Slowest relaxation of a stirred mixture of 2 species

N particles react by
2A ⇌ 2B, k = 1 forward, 1 back
A + B ⇌ 2B, k = 3 forward, 3 back
at rates k·nn′/N, or k·n(n − 1)/N for like reactants. Bound the master equation's least nonzero decay rate Δ, over all compositions, as N → ∞.

All bounds are rounded outwards (lower ones down, upper ones up). The percentage width comes from the printed bounds.

Write dp/dt = −Hp/N. Detailed balance holds at A:B = 1:1, so H is similar to a sum of positive terms hᵢⱼ, one for each pair of particles. Two particles: H = [[2,0,−2], [0,3,−6], [−2,−3,8]] on AA,AB,BB. So a pair term has norm at most 10.773.

Upper bounds. The fractions obey a′ = −2a² − 3ab + 5b², b′ = 2a² + 3ab − 5b². Near an equilibrium, linear observables are eigenfunctions up to an error of order 1/√N, so each nonzero eigenvalue x of the linearized dynamics is at least Δ. Its matrix is minus the Jacobian. For example, by composition A:B,
1:1 has [[7,−7], [−7,7]]/2, x(x − 7) = 0, so Δ ≤ 7.

Lower bounds. H² sums products of pair terms that coincide (≥ 0), share one particle (T) or are disjoint (R ≥ 0). If T + tR ≥ κH for n particles and some fixed t, averaging over the n-subsets of N particles gives T + tR(n − 3)/(N − 3) ≥ κH(N − 2)/(n − 2). For large N the left side is at most H², so Δ ≥ κ/(n − 2). For n = 3, κ is the least generalized eigenvalue away from the zero mode. On the class of connected states on which H acts:
AAA,AAB,ABB,BBB: H = [[6,0,−2,0], [0,8,−6,−6], [−6,−6,14,−18], [0,−2,−6,24]], T = [[24,0,−20,36], [0,50,−42,−24], [−60,−42,212,−450], [36,−8,−150,438]], 5κ³ − 148κ² + 1067κ − 2112 = 0, κ = 3.394
So Δ ≥ 3.39.
For n = 4, t = 1, κ is the least generalized eigenvalue away from the zero mode. On the class of connected states on which H acts:
AAAA,AAAB,AABB,ABBB,BBBB: H = [[12,0,−2,0,0], [0,15,−6,−6,0], [−12,−9,22,−18,−12], [0,−6,−12,33,−36], [0,0,−2,−9,48]], T + R = [[120,0,−48,36,24], [0,210,−108,−120,288], [−288,−162,600,−648,−72], [144,−120,−432,1326,−2376], [24,72,−12,−594,2136]], 53κ⁴ − 5222κ³ + 165176κ² − 1984824κ + 7863408 = 0, κ = 8.478
So Δ ≥ 4.23.

Lower bounds on Δ as n grows. Knabe's version uses only the n-particle gap ε and the pair term's norm, and the other columns are κ/(n − 2):
n | largest matrix | gap ε of H ≥ | Knabe (ε − 10.773)/(n − 2) | t = 0 | t = 1 | t = 100 | seconds
3 | 4 | 6.213 | none | 3.39 | 3.39 | 3.39 | 0.02
4 | 5 | 12 | 0.6135 | 3.48 | 4.23 | 6.929 | 0.01
5 | 6 | 19.51 | 2.91 | 3.55 | 4.96 | 6.970 | 0.02
7 | 8 | 37.28 | 5.3014 | 3.63 | 5.84 | 6.986 | 0.01
10 | 11 | 59.63 | 6.10 | 3.70 | 6.31 | 6.9924 | 0.02
15 | 16 | 95 | 6.479 | 3.77 | 6.58 | 6.9956 | 0.02
25 | 26 | 165.2 | 6.71 | 3.83 | 6.77 | 6.9976 | 0.02

So 6.9976 ≤ Δ ≤ 7, a width of 0.034% of the upper bound. A worst state (uncertified) at n = 25, t = 100 has mean composition 50:50%, against 50:50% for the best equilibrium above.